The dipole moment μ_z of CCl from energy bounds alone

CCl has a bond of 1.66 Å, with z pointing from C to Cl. Ĥ is the Coulomb Hamiltonian of 11 electrons (12 more are frozen) in 8 orbitals: 5σ² 6σ² 2π⁴ 7σ² 3π¹ of Hartree–Fock (ROHF) in cc-pVTZ, and the 2 virtual combinations closest to the STO-3G space. Its rounded integrals define a finite-basis problem, not the continuum one. Energies are in mEh, with totals counted from E(ROHF) = −497.253 Eh. The spin-averaged Fock levels are 5σ −1194 (78% on Cl), 6σ −780 (53% on Cl), 2π −536/−529, 7σ −490 (72% on C), 3π −127/134 and 8σ 404 (60% on C). Percentages are uncertified weights of orbitals on atoms and, below, of vectors in excitations i → a of the ROHF determinant (only the largest are listed).

ψ is the lowest of 252 ²B₁ states (in C₂v), and A is the dipole moment μ_z, Σqz over all charges q, about the centre of nuclear charge (in D). Operators are projected on these states. Enclose ⟨A⟩ in ψ from the concavity of the lowest energy of Ĥ + λA, using a sharp floor under the second level and these trial states, found anew at each λ in fixed orbitals: configuration interaction truncated by excitation rank. Bounds are rounded outwards. Widths are taken from the printed bounds; other table entries, intermediate steps and diagnostics use unrounded values.

As exceptions, the worked example's bounds on ⟨A⟩, its δ, each λ* and ratios quoted in the text come from the printed numbers. The Ritz bound U is rounded up, and Temple's L down.

Shell by shell, ROHF gives −9.014 (frozen electrons) − 2×0.308 (5σ) + 2×0.756 (6σ) − 4×1.372 (2π) + 2×4.767 (7σ) + 5.094 (3π) ≈ 1.02. A's spectrum lies between A₋ = −12.3 and A₊ = 36.8. With ψ as a trial state, the lowest ²B₁ level of Ĥ + λ(A − 1) obeys E₀(λ) ≤ E₀(0) + λ(⟨A⟩ − 1). So ⟨A⟩ is enclosed by a Ritz bound U ≥ E₀(0) and Temple's L = E − σ²/(β − E) ≤ E₀(±λ), where E and σ are a trial state's mean energy and spread. β is the second level (at λ = 0, 89% 2π → 3π) rounded down, and is proved by an untimed Cholesky factorization after lifting the lowest state. λ is in mEh per D.

CISD (57 functions) has U = −48.0. At λ = 20, L = −57.24 − 93.139²/(294 + 57.24) ≈ −82.0, so ⟨A⟩ ≥ 1 + (−82.0 + 48.0)/20 ≈ −0.7. At λ = −20, L = −77.07 − 67.889²/(150 + 77.07) ≈ −97.4, so ⟨A⟩ ≤ 1 + (−48.0 + 97.4)/20 ≈ 3.5.
λ | E | σ | β | L | ⟨A⟩
−100 | −611.4 | 215 | −483 | −972.8 | ≤ 10.3
−50 | −194.1 | 126 | −30 | −290.1 | ≤ 5.9
−20 | −77.1 | 67.9 | 150 | −97.4 | ≤ 3.5
−10 | −57.7 | 69.2 | 196 | −76.6 | ≤ 3.9
−5 | −51.6 | 72.7 | 217 | −71.4 | ≤ 5.7
0 | −48.0 | 77.1 | 236 | −69.0 | –
5 | −46.8 | 81.7 | 253 | −69.1 | ≥ −3.3
10 | −47.9 | 86.0 | 268 | −71.4 | ≥ −1.4
20 | −57.2 | 93.1 | 294 | −82.0 | ≥ −0.7
50 | −138.6 | 103 | 278 | −164.3 | ≥ −1.4
100 | −425.1 | 157 | −38 | −488.6 | ≥ −3.5

Summed over excited states, the uncertified curvature −E₀″(0) is χ = 2×1.28²/322 (86% 2π → 3π) + 2×1.34²/351 (83% 2π → 3π) + 2×3.85²/594 (71% 7σ → 8σ) + 2×1.57²/819 (27% 2π² → 3π²) + … ≈ 0.0983. If the uncertainty δ = U − L(0) = 21.0 and χ stayed constant, ±λ would give a width of 2δ/λ + χλ, which is least, 4.1, at λ* = √(42.0/0.0983) ≈ 21. Of the actual 4.2, rounding aside, about 47% comes from curvature, 46% from the errors of L and the rest from the error of U.

For each trial space, trying round λ in a range set by λ*, the excitation gap and A's spread, and with the width in units of 0.403, the distance from ROHF's 1.020 to the uncertified true 1.423:
trial | dimension | ms each | δ | λ* | best λ tried | lower | upper | width
ROHF | 1 | <0.1 | 260 | 73 | 50, −20 | −11 | 27 | 94
CIS | 10 | 0.2 | 250 | 71 | ±50 | −3 | 14 | 42
CISD | 57 | 0.5 | 21 | 21 | ±20 | −0.7 | 3.5 | 10
CISDT | 152 | 2 | 5.3 | 10 | ±10 | 0.4 | 2.7 | 5.7
CISDTQ | 234 | 4 | 0.22 | 2.1 | ±2 | 1.21 | 1.65 | 1.1

From CISD to CISDTQ, δ shrinks 95-fold and the width 9.5-fold. The ROHF value, 1.0197, is first excluded by CISDTQ, and that proves that correlation in this space raises ⟨A⟩ by 0.19 to 0.64 D. ⟨A⟩ is positive, as CISDT is the first to prove, so that the C end is the negative one. Of the uncertified shift, 0.403, changes of occupation (chiefly 6σ −0.023, 2π −0.029, 7σ −0.041, 3π +0.065 and 8σ +0.032) supply 0.243. The other 0.160 is off-diagonal, A_pq times the density matrix, with its largest terms from 2π–3π (2×2.20×0.0690 ≈ 0.30), 7σ–8σ (2×3.17×(−0.0258) ≈ −0.16) and 2π–3π (2×2.13×0.0295 ≈ 0.13).

Varying C–Cl, with new orbitals but λ kept near its best value above, CISDTQ gives:
C–Cl | ROHF value | β − U | δ | λ | lower | upper
1.40 Å | 2.47 | 347 | 0.27 | ±2 | 2.55 | 2.96
1.66 Å | 1.02 | 287 | 0.22 | ±2 | 1.21 | 1.65
1.90 Å | −0.53 | 222 | 0.19 | ±2 | −0.20 | 0.26
2.20 Å | −2.43 | 152 | 0.26 | ±2 | −1.76 | −1.13
2.70 Å | −5.22 | 80 | 0.33 | 1, −2 | −3.06 | −2.06

So ⟨A⟩ falls at each step from 1.40 Å to 2.70 Å, and it has opposite signs at 1.66 Å and 2.20 Å.